Is there a gap in a qutrit chain with the move 02 ↔ 10 ↔ 20?

Each site of an infinite chain has the states |0⟩, |1⟩, |2⟩, and H = Σhᵢ, where hᵢ acts on 2 consecutive sites as P₁ + (1/2)P₂, with orthogonal projectors on
P₁: 2|02⟩ − 3|10⟩ + |20⟩
P₂: the span of |01⟩, |11⟩, |21⟩
Bound Δ, the infimum of the positive spectrum over all finite defects and domain walls between zero-energy states.

All bounds are rounded outwards (lower ones down, upper ones up). The percentage width comes from the printed bounds, as does the percentage after “at least”, which is rounded down.

The moves conserve the count N(1) + N(2). Up to period 3, the repeating patterns on which no term acts are 0 and 2.

Upper bounds. H maps a finite defect in such patterns only to other shapes and positions of it, and any positive level among these is at least Δ (z is the Bloch phase per step, tried at ±1). A search of hundreds of defects for low levels gave these examples:
- …000 1 222… cannot move. On it H = 1/2.
- …000 1 000… and …000 2 000… form a closed class, which travels in steps of 1. On it 14H = [[16,−6−3z], [−6−3z⁻¹,5+2z+2z⁻¹]]. At z = −1 the lowest level is (17 − 3√29)/28 ≤ 0.0301610.

On 3 sites, h₁+h₂ splits the strings on which it acts into connected classes:
001 (and 5 more with this spectrum): 1/2
002 010 020 100 200: [[4,−6,2,0,0], [−6,16,−3,0,0], [2,−3,5,−6,2], [0,0,−6,9,−3], [0,0,2,−3,1]]/14, characteristic polynomial x²(196x³ − 490x² + 325x − 33), eigenvalues 0 (×2), 0.123, 0.971, 1.41
011 (and 2 more with this spectrum): 1
021 101 201: [[11,−6,2], [−6,16,−3], [2,−3,8]]/14, eigenvalues 1/2 (×2), 3/2
022 102 110 120 202 210 220: [[4,−6,0,0,2,0,0], [−6,13,−6,2,−3,0,0], [0,−6,16,−3,0,0,0], [0,2,−3,1,0,0,0], [2,−3,0,0,5,−6,2], [0,0,0,0,−6,16,−3], [0,0,0,0,2,−3,1]]/14, characteristic polynomial x²(28x² − 42x + 5)(196x³ − 490x² + 289x − 15), eigenvalues 0 (×2), 0.0574, (21 − √301)/28, 0.825, (21 + √301)/28, …

Lower bounds. Let εₘ be the least nonzero level of m consecutive terms with open ends. Terms more than 1 apart commute, so their products are ≥ 0, and ‖h‖ ≤ 1. Squaring the block and adding its translates, as Knabe did, then gives Δ ≥ (mεₘ − 1)/(m − 1), which no length below makes positive. More flexibly, a semidefinite program makes Σᵢⱼhᵢhⱼ/(m − |i − j|) − γΣhᵢ/m + Y⊗1 − 1⊗Y ≥ 0 on the block, where Y acts on the excited states of m − 1 terms, within each class of strings that they connect. Over all translates Y cancels and only distant products are missing, so H² ≥ γH and Δ ≥ γ.
m | largest matrix | εₘ ≥ | in the class of | unknowns in Y | γ | seconds
2 | 7 | 0.0573 | 022 | 4 | fails (≈ −0.13) | 0.01
3 | 17 | 0.0349 | 0222 | 36 | 0.0242 | 0.08
4 | 49 | 0.0287 | 02222 | 302 | 0.0301609 | 0.2
5 | 129 | 0.0266 | 022222 | – | not run | 0.07
6 | 351 | 0.0257 | 0022222 | – | not run | 0.4

What mattered at m = 4. Each version of that inequality is limited by a worst block state (uncertified), whose products at distance 0, 1, … add up to about the best γ, in units of its energy. With Y = 0 it has 31, 47, 19, 3% of its energy on successive terms, whereas Y forces equal shares.
version | % of its energy in the leading parts of h | products by distance | γ
Y = 0 | P₁: 58, P₂: 42 | 0.788, −1.041, 0.058, 0.0003 | none
no products beyond distance 1 | P₁: 56, P₂: 44 | 0.779, −0.857 | none
full | P₂: 59, P₁: 41 | 0.7036, −0.6734, ≈0, ≈0 | 0.0301609

So 0.0301609 ≤ Δ ≤ 0.0301610, a width of under 0.001% of the upper bound. The level ε₆ ≤ 0.0258, with 27, 37, 22, 10, 3, 1% of its energy on successive terms, lies at least 14% below Δ: the ends put it inside the bulk gap.